Glauber dynamics of the Widom–Rowlinson mixture on the ruby lattice 3.4.6.4

Every site of the ruby lattice 3.4.6.4 (each site has 2 hexagon bonds and 2 triangle bonds) has a particle A or B, or none (0). A configuration's weight has a factor 0 per bond that joins A to B and 1/4 per particle. At rate 1 each site is redrawn given the rest. Bound the generator's least nonzero decay rate Δ, for all large periodic systems whose sides are multiples of 6 cells.

All bounds and ranges are rounded outwards (lower limits down, upper ones up). The percentage width comes from the printed bounds.

Dobrushin's bound. A one-site difference between two coupled copies heals at rate 1. It spreads to a neighbour no faster than its influence, the total variation by which it changes that neighbour's law. So Δ ≥ 1 − Σ influence. Throughout, outside neighbours are treated as independent, even if shared or adjacent, which only adds cases. A site's law, as one neighbour (the partner) changes, with one row for each value of its odds, up to symmetry:
other neighbours | odds A:0:B without the partner | odds if the partner is A, 0, B | influence
hexagon bond:
hexagon A, triangle AB | 0:1:0 | 0:1:0, 0:1:0, 0:1:0 | 0
hexagon 0, triangle 00 | 1:4:1 | 1:4:0, 1:4:1, 0:4:1 | 1/5
hexagon A, triangle AA | 1:4:0 | 1:4:0, 1:4:0, 0:1:0 | 1/5
triangle bond:
hexagon AA, triangle B | 0:1:0 | 0:1:0, 0:1:0, 0:1:0 | 0
hexagon 00, triangle 0 | 1:4:1 | 1:4:0, 1:4:1, 0:4:1 | 1/5
hexagon AA, triangle A | 1:4:0 | 1:4:0, 1:4:0, 0:1:0 | 1/5
Here 1 − (2·1/5 + 2·1/5) gives Δ ≥ 1/5.

Pairs. Minus the generator is a sum H of projectors hₓ = 1 − (conditional average over site x), which commute unless adjacent, so H² ≥ H + Σ{h,h′} over bonds. Also {h,h′} ≥ −c(h + h′), with c the two sites' maximal correlation given the rest. The largest distinct values:
bond | their odds without each other | joint weights | c²
hexagon | 1:4:0, 0:4:1 | [[0,1,0], [0,4,1], [0,0,0]] | 1²/(1·5·5·1) = 1/25
triangle | 1:4:0, 0:4:1 | [[0,1,0], [0,4,1], [0,0,0]] | 1²/(1·5·5·1) = 1/25
So the largest c on each bond equals the largest influence, and this gains nothing on Dobrushin.

Clusters. A semidefinite program shares the products in H² among the bonds and the connected sets of k sites, so that each set's Σb{h,h′} + Σah is ≥ 0 for every boundary. Then Δ ≥ 1 − Σa, summed over the sets that contain a site.
k | shapes | boundary cases | Δ ≥ (each a constant) | Δ ≥ (each a depends on the neighbours) | unknowns in the latter | seconds
2 | 2 | 18 | 0.199 | 0.199 | 14 | 0.05
3 | 3 | 139 | 0.292 | 0.318 | 78 | 0.4
Without the positive products of non-neighbours, k = 3 gives 0.286.

Upper bound. Δ ≤ ⟨H²⟩/⟨H⟩ for any test function. Take Σεₓuₓ, with u = 1, 0, −1 on A, 0, B and ε of one sign. With dₓ = hₓuₓ, the ratio is 1 + 2Σ_bonds Re(ε*ε′)⟨dd′⟩/Σ_sites |ε|²⟨d²⟩. Each average lies between its extremes over all boundary conditions of a surrounding patch:
patch | ⟨d²⟩ | ⟨dd′⟩ hexagon | ⟨dd′⟩ triangle | Δ ≤
8 sites (0.07 s) | 0.183 to 0.272 | −0.0479 to −0.0228 | −0.0493 to −0.0211 | 0.678
10 sites (0.1 s) | 0.187 to 0.242 | −0.0423 to −0.0228 | −0.0389 to −0.0211 | 0.638
12 sites (0.9 s) | 0.187 to 0.221 | −0.0387 to −0.0238 | −0.0343 to −0.0227 | 0.580
Per cell, the last is 1 + (−12·0.0238 − 12·0.0227)/(6·0.221). So 0.318 ≤ Δ ≤ 0.580, a width of 45% of the upper bound.